Ground-state bootstrap of a loop of three Josephson junctions

Superconducting islands 1 and 2 and the ground, 0, are joined by the junctions 1–0, 1–2 (area 0.5) and 2–0. A junction of the default area, 1, has capacitance C and Josephson energy 6, in units of e²/2C. H = 4nᵀc⁻¹n + V, where c is the capacitance matrix in units of C, nⱼ = −i ∂/∂φⱼ counts Cooper pairs, with no cut-off, and
  V = −6 cos φ₁ − 6 cos φ₂ − 3 cos(φ₁ − φ₂).
Bound the ground energy E₀ on both sides.

Bounds, including derived ones, are rounded outwards (lower ones down, upper ones up). Gaps and growth factors come from the printed numbers.

Here c = [1.5, −0.5; −0.5, 1.5], so the charging energy is 3n₁² + 2n₁n₂ + 3n₂². The ground state is invariant under (φ₁, φ₂) → (−φ₁, −φ₂) and (φ₁, φ₂) → (φ₂, φ₁). For an angle θ, write i[H, θ] = 2κm with [θ, m] = i, and V′ = i[m, V]. The stationarity of m sin tθ is the recursion 2κt⟨m cos tθ m⟩ = ⟨V′ sin tθ⟩ − ½κt³⟨cos tθ⟩. For instance, at t = 1:
  θ = φ₁: κ = 3, m = (3n₁ + n₂)/3, V′ = 6 sin φ₁ + 2 sin φ₂ + 2 sin(φ₁ − φ₂)
    ⟨m cos θ m⟩ = (6 − 3⟨cos φ₁⟩ + 2⟨cos φ₂⟩ − 6⟨cos 2φ₁⟩ − 2⟨cos(φ₁ + φ₂)⟩ + 2⟨cos(φ₁ − φ₂)⟩ − 2⟨cos(2φ₁ − φ₂)⟩)/12
  θ = φ₁ − φ₂: κ = 4, m = 0.5n₁ − 0.5n₂, V′ = 3 sin φ₁ − 3 sin φ₂ + 3 sin(φ₁ − φ₂)
    ⟨m cos θ m⟩ = (3 + 3⟨cos φ₁⟩ + 3⟨cos φ₂⟩ − 4⟨cos(φ₁ − φ₂)⟩ − 3⟨cos(2φ₁ − φ₂)⟩ − 3⟨cos(φ₁ − 2φ₂)⟩ − 3⟨cos(2φ₁ − 2φ₂)⟩)/16

For a real periodic F, H is the local energy ε = (H exp F)/exp F plus a positive form in the operators ∂ⱼ − ∂ⱼF. Take
  F = 0.8 cos φ₁ + 0.8 cos φ₂ + 0.4 cos(φ₁ − φ₂)
  ∂₁F = −0.8 sin φ₁ − 0.4 sin(φ₁ − φ₂)
  ∂₂F = −0.8 sin φ₂ + 0.4 sin(φ₁ − φ₂)
  ε = −2.24 − 4.24 cos φ₁ − 4.24 cos φ₂ + 0.96 cos 2φ₁ + 0.64 cos(φ₁ + φ₂) − 2.04 cos(φ₁ − φ₂) + 0.96 cos 2φ₂ + 0.64 cos(2φ₁ − φ₂) + 0.64 cos(φ₁ − 2φ₂) + 0.32 cos(2φ₁ − 2φ₂)
A sum of squares proves ε ≥ −9.18, so E₀ ≥ −9.18. With more harmonics,
  F = 1.09 cos φ₁ + cos φ₂ − 0.05 cos 2φ₁ − 0.03 cos(φ₁ + φ₂) + 0.41 cos(φ₁ − φ₂) − 0.05 cos 2φ₂ − 0.03 cos(2φ₁ − φ₂)
  ε = −3.6569 − 3.0292 cos φ₁ − 3.478 cos φ₂ + 1.21215 cos 2φ₁ + 1.014 cos(φ₁ + φ₂) − 2.3105 cos(φ₁ − φ₂) + 0.9 cos 2φ₂ − 0.3234 cos 3φ₁ − 0.2338 cos(2φ₁ + φ₂) + 0.6638 cos(2φ₁ − φ₂) − 0.229 cos(φ₁ + 2φ₂) + 0.9254 cos(φ₁ − 2φ₂) − 0.3 cos 3φ₂ + 0.015 cos 4φ₁ + 0.012 cos(3φ₁ + φ₂) − 0.2455 cos(3φ₁ − φ₂) + 0.0136 cos(2φ₁ + 2φ₂) + 0.2962 cos(2φ₁ − 2φ₂) + 0.012 cos(φ₁ + 3φ₂) − 0.082 cos(φ₁ − 3φ₂) + 0.015 cos 4φ₂ + 0.015 cos(4φ₁ − φ₂) − 0.0738 cos(3φ₁ − 2φ₂) + 0.003 cos(2φ₁ − 3φ₂) + 0.00495 cos(4φ₁ − 2φ₂)
Now ε ≥ −8.87, so E₀ ≥ −8.87.

At level L, an operator O combines products of up to L of V's exponentials, and of up to L − 1 with one nⱼ. Every state has ⟨O†O⟩ ≥ 0, and the ground state is stationary and has ⟨O†[H, O]⟩ ≥ 0 too. The least and greatest ⟨H⟩ that they allow bound E₀, by exactly checked semidefinite duals. The gap is from the lower bound to the best trial energy, relative to the zero-point energy, E₀ − min V ≈ 6.49.

L | operators | lower, from ⟨O†O⟩ alone | lower | upper | gap | seconds
1 | 9 | −9.14 | −9.02 | none | 0.079 | 0.08
2 | 33 | −8.554 | −8.519 | −6.87 | 0.0019 | 0.2
3 | 75 | −8.5153 | −8.50719 | −8.38 | 3.7×10⁻⁵ | 0.9
4 | 135 | −8.5093 | −8.5069587 | −8.454 | 9.6×10⁻⁷ | 4

Trial states give E₀ ≤ −8.18 (a product state) and E₀ ≤ −8.5069525 (all |nⱼ| ≤ 15). With constraints left out at level 2:

restriction | lower | distance from the best trial energy grows by
no exponential multiplies an nⱼ | −8.64 | ×11
⟨O†[H, O]⟩ ≥ 0 only at level 1, stationarity kept | −8.554 | ×3.9
no product of two exponentials | −8.577 | ×5.8
no new operator uses φ₁ or φ₂ | −8.77 | ×22
no new operator uses φ₁ − φ₂ | −8.526 | ×1.6

The constraints bound other means too. The last two columns are uncertified.

mean of | certified at level 2, with ⟨H⟩ ≤ the trial energy | an optimum of ⟨O†O⟩ ≥ 0 at level 1 | product state
cos φ₁ | [0.7789, 0.7832] | 0.78 | 0.79
cos(φ₁ − φ₂) | [0.7121, 0.7194] | 0.72 | 0.62
n₁² | [0.555, 0.570] | 0.45 | 0.52
n₁n₂ | [−0.1868, −0.1771] | −0.14 | 0 within 10⁻⁴

O = −sin φ₁ − sin φ₂ has zero mean, ⟨O[H, O]⟩ ≤ 5.379 and ⟨O²⟩ ≥ 0.815, so E₁ − E₀ ≤ 6.600 (diagonalization gives 5.973). With a flux phase of π/2 on junction 1–2 instead, level 2 and a trial state put E₀ in [−7.226, −7.215], higher by at least 1.28. With a flux phase of π on junction 1–2 instead, level 2 and a trial state put E₀ in [−4.9646, −4.9588], higher by at least 3.54. Second-order perturbation theory gives −13.13, which is provably too low. The harmonic approximation min V + ½Σω, with min V ≈ −15 and ω ≈ 6.93, 6.93, gives −8.07, which is provably too high.